Linear HHeH³⁺ along a magnetic field of 1.2e9 T

Nuclei of charges 1, 2 and 1 are fixed on the z axis at −0.4, 0 and 0.4, at distances r₁, r₂ and r₃ from the electron. In atomic units the nonrelativistic electron has H = ½(p + A)² − 2500 − 1/r₁ − 2/r₂ − 1/r₃, with A = 2500(−y, x, 0), so B = 5000, and the lowest Landau level is at 0. In the 3D continuum, enclose E, the second level with L_z = −1.

Bounds, including those on constants and percentages, are rounded outwards (lower ones down, upper ones up), as are the least and greatest depths. Gaps and percentages come from the printed numbers.

The Landau level n costs 5000n. Let Vₙ(z) be the attraction's element between levels 0 and n. A unit charge at the origin has V₀ = 50·[(1 − 2ζ²)g + 2ζ]/2, with ζ = 50·|z| and g = √π exp(ζ²) erfc ζ. That peaks at ½√(2500π) ≤ 44.4, where (Vₙ/V₀)² = 1/8, 3/64 and 25/1024 for n = 1, 2, 3, and falls as 1/|z| − 0.0004/|z|³. On n ≥ 1, a computed matrix norm gives 1/r ≤ 0.73n√B, so the attraction uses at most 4·0.73/√5000 ≤ 0.042 of those levels' cost. Completing the square on them puts E between the second levels of the 1D wells V₀ (of all the nuclei) and
  W = V₀ + Y/0.958,  Y = Σ Vₙχₙ over all n ≥ 1.
Freezing z gives χₙ = Vₙ/(5000n), and Schur's test allows the smoothed χₙ = (5000n + ½p_z²)⁻¹Vₙ. The table's Y is summed from unrounded Vₙ.
z | axial attraction | V₀ | V₁ | V₂ | frozen Y | smoothed Y
0 | ∞ | 93.6 | 31.3 | 19 | 0.26 | 0.19
0.2 | 16.7 | 16.5 | 0.103 | 0.0018 | 2.1e-6 | 2.2e-6
0.4 | ∞ | 50.5 | 15.7 | 9.6 | 0.066 | 0.048
0.4075 | 139 | 46.7 | 12.4 | 6.6 | 0.037 | 0.032
0.415 | 72.7 | 40.7 | 8.20 | 3.6 | 0.015 | 0.015
0.43 | 39.2 | 31.0 | 3.52 | 1.0 | 0.0026 | 0.0032
0.46 | 22.2 | 20.7 | 0.887 | 0.12 | 1.6e-4 | 2.0e-4
0.55 | 11.4 | 11.2 | 0.0814 | 0.0023 | 1.3e-6 | 1.4e-6
1 | 4.38 | 4.38 | 0.00197 | 3.1e-6 | 7.8e-10 | 7.8e-10

The nodes of u″ = −q²u, q² = 2(depth + ε), count the levels below ε. Take ε = −20.9 with the frozen W's greatest depth in each step, and ε = −11.1 with V₀'s least. Start from u(0) = 0, by symmetry, and carry q and u′/u unrounded.
z | greatest | q | final u′/u | least | q | final u′/u
0 to 0.1 | 93.9 | 12.1 | 4.58 | 24.5 | 5.18 | 9.09
0.1 to 0.28 | 24.6 | 2.72 | 1.65 | 15.9 | 3.10 | 2.53
0.28 to 0.34 | 22.4 | 1.73 | 1.34 | 16.6 | 3.32 | 1.61
0.34 to 0.37 | 31.9 | 4.69 | 0.647 | 22.3 | 4.73 | 0.892
0.37 to 0.39 | 45.1 | 6.96 | −0.323 | 31.8 | 6.43 | 0.0587
0.39 to 0.41 | 50.7 | 7.72 | −1.53 | 44.7 | 8.20 | −1.30
0.41 to 0.43 | 44.8 | 6.91 | −2.58 | 30.9 | 6.29 | −2.15
0.43 to 0.45 | 31.1 | 4.52 | −3.15 | 23.1 | 4.90 | −2.75
0.45 to 0.5 | 23.3 | 2.19 | −4.03 | 14.7 | 2.68 | −3.61
0.5 to 0.59 | 14.8 | 3.49i | −4.56 | 9.59 | 1.74i | −4.93
Beyond 0.59 the depths 9.62 and 0 add a node if u′/u < −4.75 and −4.71. With 0 and 1 nodes in z > 0, −20.9 ≤ E ≤ −11.1.

With fine steps, and χ₁ to χ_N smoothed and used in the trial f(z)(|0⟩ + Σχₙ|n⟩):
N | lower | upper | gap/binding | seconds
0 | −14.8289 | −14.8233 | 0.038% | 0.8
1 | −14.8285 | −14.8264 | 0.014% | 0.8
3 | −14.8284 | −14.8269 | 0.010% | 0.8
10 | −14.8284 | −14.8270 | 0.0094% | 0.8
40 | −14.8284 | −14.8270 | 0.0094% | 0.8
Relative gaps use the electron's binding energy at the best upper bound, 14.827, or about 403 eV. The adiabatic approximation, which keeps V₀ alone, has its level between −14.8244 and −14.8233. So the fine steps account for a gap of at most 0.0075%, and that approximation misses between 0.017% and 0.035% of the binding.

The adiabatic state has ⟨V₀⟩ ≈ 21.4 and √⟨z²⟩ ≈ 0.439 (uncertified), and rms distance from the axis √(4/5000) ≈ 0.0283.

At spacing R the nuclei repel with (9/2)/R:
R | E from | to | total from | to
0.1 | −10.505 | −10.503 | 34.495 | 34.497
0.2 | −14.368 | −14.365 | 8.132 | 8.135
0.3 | −15.220 | −15.218 | −0.220 | −0.218
0.4 | −14.829 | −14.827 | −3.579 | −3.577
0.6 | −13.465 | −13.463 | −5.965 | −5.963
0.8 | −12.390 | −12.388 | −6.765 | −6.763
1.6 | −10.632 | −10.631 | −7.820 | −7.818
These points don't bracket a minimum. A lone He⁺ with L_z = −1 has its lowest level between −24.152 and −24.149, below every total here.